CH₃⁸⁺ as a kite: a lower bound from the local energy, built term by term

An electron moves around these fixed nuclei, with positions (x, y, z) in bohr:
  1: charge 6 at (0.005, 0, 0)
  2: charge 1 at (−0.427, 0, 0)
  3: charge 1 at (−0.283, 0.144, 0)
  4: charge 1 at (−0.283, −0.144, 0)
E is the ground-state energy. In atomic units, without the constant repulsion between the nuclei, H = −∇²/2 + V, where V is the sum over the nuclei of −(charge)/(distance from the nucleus). Write Δ for ∇².
A variational calculation with many Gaussians gives E ≈ −26.579 (computed). The task is to prove a lower bound without a basis set.

Terms that are alike share a coefficient, and are written as sums:
  Σ_A is over nucleus 1
  Σ_B is over nucleus 2
  Σ_C is over nuclei 3 and 4
  Σ_K is over the pairs (2, 3) and (2, 4), 0.20 apart
  Σ_L is over the pairs (1, 3) and (1, 4), 0.32 apart
  Σ_M is over the pair (3, 4), 0.29 apart
  Σ_N is over the pair (1, 2), 0.43 apart
  Σ_U is over the triples (1, 2, 3) and (1, 2, 4)
Inside a sum, a, b and d are the electron's distances from the first, second and third nucleus. So |∇a| = 1 and Δa = 2/a, and c = ∇a·∇b is the cosine of the angle between the directions to the two nuclei. Also r² = x² + y² + z².

The local energy of φ = exp(−S) is
  W = Hφ/φ = V + ΔS/2 − |∇S|²/2.
For any state ψ, integration by parts gives ⟨ψ|H − W|ψ⟩ = ∫|∇ψ − ψ∇φ/φ|²/2 ≥ 0, so E ≥ inf W (Barta's inequality). Here S must be finite inside the region. It may have cusps, but no kink across a surface, which would add a delta function to W. W is concave in the coefficients of S, so optimizing them is a convex problem with one constraint for each configuration, and only a few constraints are active. Adding a multiple of f to S changes W at the rate Δf/2 − ∇S·∇f. It can raise the best bound by at most its coefficient times the sum of these rates, weighted by the active constraints' Lagrange multipliers. Limits are for ε → 0⁺. Where W diverges, the constraint is that its leading coefficient is not negative, and the rates are those of that coefficient. The rates use the printed coefficients. Multipliers and optimized values are only computed. The multipliers add up to 1, apart from those where W diverges, and negligible ones are left out. “Proved” means that W ≥ the bound was verified for all configurations by interval arithmetic on boxes, with 1/r as a coordinate far away, and with each pole bounded through its coefficient. Proved bounds are rounded down, and the gaps and their percentages come from the bounds and E as printed.

Start with S = α Σ_A(a) + β Σ_B(a) + γ Σ_C(a), a product of orbitals on all the nuclei. W's poles at the nuclei must not be negative, so α ≥ 6, β ≥ 1 and γ ≥ 1. But far away all the ∇a are parallel, so |∇S|² tends to at least 81, and the best bound is only −81/2. S needs each cusp only near its own nucleus.

Each new term comes from a scan of simple ones, with additive constants sized from the variational calculation. Every candidate in turn is added, with all the coefficients roughly optimized, and one is picked by how close its bound comes to the computed E, with a penalty for a long formula. The other candidates shown are sampled afterwards, favouring those that gain, but leaving out any that beat it or nearly tie. Pairs of the candidates shown are tried too, though some may be skipped. A pair is kept only if it looks clearly better than those tried that include the term picked and have no tiny coefficient. The search also tries dropping a term that it added earlier. These tries are reported only when they are adopted.

Round 1. About 290 candidates are tried for a term δf, including these:
  f = Σ_N(1/(a² + b²)), Δf = Σ_N(−12/(a² + b²)² + 8a²/(a² + b²)³ + 8b²/(a² + b²)³ + 16abc/(a² + b²)³).
  f = ln(10 Σ_A(exp(−3a)) + Σ_B(exp(−3a)) + Σ_C(exp(−3a))).
  f = Σ_B(1/(0.01 + a²)), Δf = Σ_B(8a²/(0.01 + a²)³ − 6/(0.01 + a²)²).
  f = ln(Σ_A(exp(−3a)) + Σ_B(exp(−3a)) + 0.1 Σ_C(exp(−3a))).
With all the coefficients optimized again:
  f | best δ | bound
  Σ_N(1/(a² + b²)) | no gain (meaning under about 1% of what is left to gain)
  ln(10 Σ_A(exp(−3a)) + Σ_B(exp(−3a)) + Σ_C(exp(−3a))) | −1.8 | −27.1
  Σ_B(1/(0.01 + a²)) | no gain
  ln(Σ_A(exp(−3a)) + Σ_B(exp(−3a)) + 0.1 Σ_C(exp(−3a))) | −1.2 | −27.7
Keep ln(10 Σ_A(exp(−3a)) + Σ_B(exp(−3a)) + Σ_C(exp(−3a))), so that S = α Σ_A(a) + β Σ_B(a) + γ Σ_C(a) + δ ln(10 Σ_A(exp(−3a)) + Σ_B(exp(−3a)) + Σ_C(exp(−3a))).
With δ = −1.83, γ = 0.09, β = −0.01 and α = 1.12, E ≥ −27.09 is proved, which leaves a gap of 0.51 to the computed E.
At the optimum, the active constraints are:
  (1) (−0.005, 0, 0.154), 0.15 from nucleus 1: multiplier 0.84
  (2) (−0.35, 0.19, 0), 0.081 from nucleus 3: multiplier 0.12
  (3) (0.09, 0, 0), 0.085 from nucleus 1: multiplier 0.04

Round 2. About 270 candidates are tried for a term ηf, including these:
  f = Σ_N(ln(a² + b²)), Δf = Σ_N(12/(a² + b²) − 4a²/(a² + b²)² − 4b²/(a² + b²)² − 8abc/(a² + b²)²).
  f = Σ_B(ln(0.5 + a)), Δf = Σ_B(2/(a(0.5 + a)) − 1/(0.5 + a)²).
  f = Σ_U(ln(a + b + d)).
  f = x²/(0.1 + r²)², Δf = 2/(0.1 + r²)² − 28x²/(0.1 + r²)³ + 24r²x²/(0.1 + r²)⁴.
  f = Σ_L(ln(a + b)), Δf = Σ_L(2/(a(a + b)) + 2/(b(a + b)) − 2(1 + c)/(a + b)²).
  f = Σ_N(b/(0.2 + a)), Δf = Σ_N(2/(b(0.2 + a)) − 2b/(a(0.2 + a)²) − 2c/(0.2 + a)² + 2b/(0.2 + a)³).
With all the coefficients optimized again:
  f | rates at (1), (2), (3) | weighted sum | best η | bound
  Σ_N(ln(a² + b²)) | −2.2, −8.6, −17 | −3.6 | −0.024 | −27.02
  Σ_B(ln(0.5 + a)) | −0.82, 3.4, −5.2 | −0.49 | −0.30 | −26.98
  Σ_U(ln(a + b + d)) | −7.1, −3.3, −16 | −7 | −0.036 | −26.87
  x²/(0.1 + r²)² | 65, −14, −87 | 49 | 0.00033 | −27.07
  Σ_L(ln(a + b)) | −11, −13, −11 | −11 | −0.034 | −26.74
  Σ_N(b/(0.2 + a)) | 6.2, 7.8, −39 | 4.6 | 0.010 | −27.06
Keep Σ_L(ln(a + b)), so that S = α Σ_A(a) + β Σ_B(a) + γ Σ_C(a) + δ ln(10 Σ_A(exp(−3a)) + Σ_B(exp(−3a)) + Σ_C(exp(−3a))) + η Σ_L(ln(a + b)).
With η = −0.034, δ = −1.83, γ = 0.155, β = 0.004 and α = 1.237, E ≥ −26.748 is proved, which leaves a gap of 0.17.
At the optimum, the active constraints are:
  (1) (−0.02, 0, 0.22), 0.22 from nucleus 1: multiplier 0.8
  (2) (−0.36, 0.24, 0), 0.12 from nucleus 3: multiplier 0.12
  (3) (−0.03, 0, 0), 0.035 from nucleus 1: multiplier 0.08
  (4) (ε − 0.283, 0.144, 0), on nucleus 3: εW → γ − 0.52δ + 3.11η − 1 (to three digits), multiplier 0.59
  (5) (0.005 + ε, 0, 0), on nucleus 1: εW → α − 2.72δ + 6.21η − 6 (to three digits), multiplier 0.054

Round 3. About 270 candidates are tried for a term ζf, including these:
  f = Σ_U(1/(a + b + d)).
  f = Σ_K((a − b)²/(a + b)²), Δf = Σ_K(4(a − b)/(a(a + b)²) − 4(a − b)/(b(a + b)²) + 4(1 − c)/(a + b)² − 4(a − b)²/(a(a + b)³) − 4(a − b)²/(b(a + b)³) + 12(1 + c)(a − b)²/(a + b)⁴).
  f = Σ_M(1/(0.1 + ab)), Δf = Σ_M(−2a/(b(0.1 + ab)²) − 2b/(a(0.1 + ab)²) − 2c/(0.1 + ab)² + 2a²/(0.1 + ab)³ + 2b²/(0.1 + ab)³ + 4abc/(0.1 + ab)³).
  f = Σ_L(1/(a + b)), Δf = Σ_L(−2/(a(a + b)²) − 2/(b(a + b)²) + 4(1 + c)/(a + b)³).
  f = ln(30 Σ_A(exp(−8a)) + Σ_B(exp(−8a)) + Σ_C(exp(−8a))).
  f = Σ_L((a − b)³), Δf = Σ_L(−6a²/b + 30a + 6b²/a − 30b − 12ac + 12bc).
  f = ln(Σ_A(exp(−3a)) + Σ_B(exp(−3a)) + 5 Σ_C(exp(−3a))).
With all the coefficients optimized again:
  f | rates at (1), (2), (3), (4), (5) | weighted sum | best ζ | bound
  Σ_U(1/(a + b + d)) | 18, 25, −140, −3.6, −3.5 | 3.9 | 0.0062 | −26.728
  Σ_K((a − b)²/(a + b)²) | 1.2, 10, −0.15, −20, 0 | −9.7 | −0.00081 | −26.739
  Σ_M(1/(0.1 + ab)) | 37, 20, −110, −29, 0 | 6.1 | 0.0076 | −26.730
  Σ_L(1/(a + b)) | 45, 44, −570, −9.6, −19 | −11 | −0.0069 | −26.686
  ln(30 Σ_A(exp(−8a)) + Σ_B(exp(−8a)) + Σ_C(exp(−8a))) | 14.8, 19.8, −184, −2.24, −7.95 | −2.3 | −0.030 | −26.702
  Σ_L((a − b)³) | −0.97, −1.5, 0.28, −0.31, 0.62 | −1.1 | −0.011 | −26.738
  ln(Σ_A(exp(−3a)) + Σ_B(exp(−3a)) + 5 Σ_C(exp(−3a))) | 4.59, −0.361, −28.6, −1.87, −0.591 | 0.21 | 0.051 | −26.741
Keep Σ_L(1/(a + b)), so that S = α Σ_A(a) + β Σ_B(a) + γ Σ_C(a) + δ ln(10 Σ_A(exp(−3a)) + Σ_B(exp(−3a)) + Σ_C(exp(−3a))) + η Σ_L(ln(a + b)) + ζ Σ_L(1/(a + b)).
With ζ = −0.007, η = −0.066, δ = −1.84, γ = 0.181, β = 0.024 and α = 1.28, E ≥ −26.691 is proved, which leaves a gap of 0.11.
At the optimum, the active constraints are:
  (1) (0, 0, 0.24), 0.24 from nucleus 1: multiplier 0.443
  (2) (−0.03, 0, 0.075), 0.083 from nucleus 1: multiplier 0.32
  (3) (−0.41, 0.31, 0), 0.21 from nucleus 3: multiplier 0.23
  (4) (−0.29, 0.15, 0), 0.0092 from nucleus 3: multiplier 0.007

Round 4. About 260 candidates are tried for a term κf, including these:
  f = Σ_N(1/(a + b)), Δf = Σ_N(−2/(a(a + b)²) − 2/(b(a + b)²) + 4(1 + c)/(a + b)³).
  f = √(0.01 + r²), Δf = 3/√(0.01 + r²) − r²/((0.01 + r²)√(0.01 + r²)).
  f = Σ_B(a²/(0.5 + a)), Δf = Σ_B(6/(0.5 + a) − 6a/(0.5 + a)² + 2a²/(0.5 + a)³).
  f = x/(0.05 + r²)², Δf = 24r²x/(0.05 + r²)⁴ − 20x/(0.05 + r²)³.
  f = ln(30 Σ_A(exp(−12a)) + Σ_B(exp(−12a)) + Σ_C(exp(−12a))).
  f = Σ_N(ab/(0.2 + a + b)), Δf = Σ_N(2a/(b(0.2 + a + b)) + 2b/(a(0.2 + a + b)) + 2c/(0.2 + a + b) − 2a(2 + c)/(0.2 + a + b)² − 2b(2 + c)/(0.2 + a + b)² + 4ab(1 + c)/(0.2 + a + b)³).
With all the coefficients optimized again:
  f | rates at (1), (2), (3), (4) | weighted sum | best κ | bound
  Σ_N(1/(a + b)) | 14.9, −27.2, 14.0, 0.655 | 1.1 | 0.0056 | −26.683
  √(0.01 + r²) | −1.8, 6.5, −4.4, −2.5 | 0.25 | 0.0092 | −26.684
  Σ_B(a²/(0.5 + a)) | −0.98, 2.5, −0.35, 3.3 | 0.31 | 0.17 | −26.656
  x/(0.05 + r²)² | −56, 1700, −130, −240 | 490 | 0.000042 | −26.672
  ln(30 Σ_A(exp(−12a)) + Σ_B(exp(−12a)) + Σ_C(exp(−12a))) | 27, −75, 39, −680 | −7.8 | −0.0089 | −26.634
  Σ_N(ab/(0.2 + a + b)) | −1.4, 2.5, −1.4, 0.47 | −0.14 | −0.073 | −26.680
Keep ln(30 Σ_A(exp(−12a)) + Σ_B(exp(−12a)) + Σ_C(exp(−12a))), so that S = α Σ_A(a) + β Σ_B(a) + γ Σ_C(a) + δ ln(10 Σ_A(exp(−3a)) + Σ_B(exp(−3a)) + Σ_C(exp(−3a))) + η Σ_L(ln(a + b)) + ζ Σ_L(1/(a + b)) + κ ln(30 Σ_A(exp(−12a)) + Σ_B(exp(−12a)) + Σ_C(exp(−12a))).
With κ = −0.009, ζ = −0.0076, η = −0.068, δ = −1.75, γ = 0.18, β = 0.044 and α = 1.417, E ≥ −26.636 is proved, which leaves a gap of 0.057.
At the optimum, the active constraints are:
  (1) (−0.032, 0.108, 0), 0.11 from nucleus 1: multiplier 0.3
  (2) (−0.09, 0, 0.3), 0.31 from nucleus 1: multiplier 0.29
  (3) (−0.44, 0.31, 0), 0.23 from nucleus 3: multiplier 0.16
  (4) (−0.22, 0, 0.33), 0.37 from nuclei 3 and 4: multiplier 0.1
  (5) (−0.19, 0.12, 0), 0.096 from nucleus 3: multiplier 0.08
  (6) (0.05, 0, 0), 0.045 from nucleus 1: multiplier 0.07

Round 5. About 260 candidates are tried for a term νf, including these:
  f = Σ_N(a/(0.2 + b)), Δf = Σ_N(2/(a(0.2 + b)) − 2a/(b(0.2 + b)²) − 2c/(0.2 + b)² + 2a/(0.2 + b)³).
  f = Σ_B(ln(0.05 + a)), Δf = Σ_B(2/(a(0.05 + a)) − 1/(0.05 + a)²).
  f = Σ_K(ab/(0.5 + a + b)), Δf = Σ_K(2a/(b(0.5 + a + b)) + 2b/(a(0.5 + a + b)) + 2c/(0.5 + a + b) − 2a(2 + c)/(0.5 + a + b)² − 2b(2 + c)/(0.5 + a + b)² + 4ab(1 + c)/(0.5 + a + b)³).
  f = Σ_L((a − b)³).
With all the coefficients optimized again:
  f | rates at (1), (2), (3), (4), (5), (6) | weighted sum | best ν | bound
  Σ_N(a/(0.2 + b)) | 4.9, −3.7, −4.1, −4.4, −1.2, 21 | 0.68 | 0.020 | −26.620
  Σ_B(ln(0.05 + a)) | 2.0, −4.4, −8.2, −4.8, 12, −10 | −2.2 | −0.0076 | −26.621
  Σ_K(ab/(0.5 + a + b)) | 2.3, −1.2, −1.6, −1.2, 6.0, −3.2 | 0.22 | 0.043 | −26.629
  Σ_L((a − b)³) | −1.6, −0.38, −0.62, 0.13, 0.53, 11 | 0.14 | no gain
Keep Σ_N(a/(0.2 + b)), so that S = α Σ_A(a) + β Σ_B(a) + γ Σ_C(a) + δ ln(10 Σ_A(exp(−3a)) + Σ_B(exp(−3a)) + Σ_C(exp(−3a))) + η Σ_L(ln(a + b)) + ζ Σ_L(1/(a + b)) + κ ln(30 Σ_A(exp(−12a)) + Σ_B(exp(−12a)) + Σ_C(exp(−12a))) + ν Σ_N(a/(0.2 + b)).
With ν = 0.02, κ = −0.0077, ζ = −0.009, η = −0.077, δ = −1.767, γ = 0.188, β = 0.051 and α = 1.3845, E ≥ −26.622 is proved, which leaves a gap of 0.043.

In all, S = 1.3845 Σ_A(a) + 0.051 Σ_B(a) + 0.188 Σ_C(a) − 1.767 ln(10 Σ_A(exp(−3a)) + Σ_B(exp(−3a)) + Σ_C(exp(−3a))) − 0.077 Σ_L(ln(a + b)) − 0.009 Σ_L(1/(a + b)) − 0.0077 ln(30 Σ_A(exp(−12a)) + Σ_B(exp(−12a)) + Σ_C(exp(−12a))) + 0.02 Σ_N(a/(0.2 + b))
gives E ≥ −26.622. The gap is 0.16% of the binding energy, −E.